12 repelling beads joined by 15 springs

Classical beads a to l move in a plane. Each of the springs ab, bc, bg, bi, cd, de, dk, ef, ek, fg, gh, gi, ij, il, jk has the energy r²/2, and each of the 66 pairs of beads adds −ln r, r being their distance. Springs can cross. Enclose the lowest energy E₀.

Bounds are rounded outwards (lower ones down, upper ones up), the best c down, and energies in other dimensions up. Unless stated otherwise, gaps come from the printed bounds.

For any w > 0, −ln r ≥ m(w) − wr²/2 with m = (1 + ln w)/2, and equality at w = 1/r². Giving each pair a weight w leaves Σ m(w) plus a quadratic form in the positions, with the matrix Ω = L − L(w), where L is the springs' graph Laplacian and L(w) that of the weights. So Ω ⪰ 0 proves E₀ ≥ Σ m(w).

Equal weights. The degrees are 1, 4, 2, 3, 3, 2, 4, 1, 4, 2, 3, 1, and det(λ − L) = λ(λ − 2)(λ² − 4λ + 2)(λ² − 5λ + 3)²(λ² − 7λ + 8)². Its lowest nonzero root, 0.5858, must cover the eigenvalue 12w of L(w), so w = 0.04881 (rounded down) and E₀ ≥ −66.66.

Paths. There are 15, 24, 21, 6 pairs at graph distances D = 1, 2, 3, 4. Try w = c/D². By Cauchy–Schwarz a pair's r² is at most D times the sum of r² along a shortest path, so it loads each spring there by c/D, shared equally among such paths. The loads, divided by c, are
bc fg ij: 1 + 4/2 + 6/3 + 2/4 = 5.5
bg bi gi: 1 + 4/2 + (9/2)/3 + 1/4 = 4.75
ab gh il: 1 + 3/2 + 5/3 + 2/4 = 4.6667
cd ef jk: 1 + 3/2 + 4/3 + 2/4 = 4.3333
de dk ek: 1 + 2/2 + (3/2)/3 + 1/4 = 2.75
Loads up to 1 keep Ω ⪰ 0, so c ≈ 0.1818. The unrounded c gives m ≈ −0.3524, −1.0455, −1.4510, −1.7387 and E₀ ≥ −71.29. Testing Ω directly allows c = 0.28, for −57.04.

Free weights. E is convex in the Gram matrix of the beads, so its minimum in 11 dimensions is easy to find, and its unrounded distances give the best w, here rounded down.
pairs | D | r | w | m | r in 2D
ab gh il | 1 | 2.177 | 0.211 | −0.27795 | 2.20–2.22
bc fg ij | 1 | 2.424 | 0.17 | −0.38598 | 2.33–2.58
bg bi gi | 1 | 2.116 | 0.223 | −0.25029 | 1.56–2.78
cd ef jk | 1 | 2.158 | 0.214 | −0.27089 | 2.13–2.19
de dk ek | 1 | 1.502 | 0.443 | 0.09291 | 1.07–1.90
ac fh jl | 2 | 3.783 | 0.0698 | −0.83106 | 3.70–4.56
ag ai bh bl gl hi | 2 | 3.922 | 0.065 | −0.86668 | 3.25–4.83
bd eg ik | 2 | 4.142 | 0.0582 | −0.92193 | 4.27–4.46
bf bj cg ci fi gj | 2 | 3.636 | 0.0756 | −0.79115 | 2.14–4.34
ce ck df dj ej fk | 2 | 3.142 | 0.101 | −0.64632 | 2.54–3.61
ad eh kl | 3 | 5.872 | 0.0289 | −1.27196 | 5.82–6.69
af aj ch cl fl hj | 3 | 5.637 | 0.0314 | −1.23047 | 4.27–6.53
ah al hl | 3 | 5.031 | 0.0395 | −1.11573 | 3.81–6.64
be bk dg di ei gk | 3 | 4.509 | 0.0491 | −1.00695 | 4.00–5.05
cf cj fj | 3 | 3.472 | 0.0829 | −0.74506 | 2.34–4.37
ae ak dh dl el hk | 4 | 6.484 | 0.0237 | −1.37114 | 5.85–7.25
Ω has the diagonal 0.371, 2.735, 0.964, 1.465, 1.465, 0.964, 2.735, 0.371, 2.735, 0.964, 1.465, 0.371, and exact elimination finds only the positive pivots 0.371, 1.06, 0.512, 0.453, 1.14, 0.336, 1.30, 0.004, 0.08, 0.121, 0.002. So E₀ ≥ −53.42. Weights of 14 digits (<0.01 s) give −53.36, and with the best of 150 descents in 2D,
−53.36 ≤ E₀ ≤ −51.08.

Relative to the spring energy, which the virial theorem fixes at 33, the gap is 47% with equal weights, 61% with paths, 18% with the best c and 6.9% with free weights. The relaxed optimum spans 3 dimensions (numerically), with Σx² = 53.5, 22.0, 22.0 along its principal axes. The trial has Σx² = 62.2, 37.3. Of the gap, from unrounded values, 1.8% is the quadratic form Ω, and the tangents lose 98.2%, led by the rows of bf (21.4%), cf (13.5%) and de (10.8%). The best energies found in 1D (−30.40) and in 3D (−53.35) obey the same bound.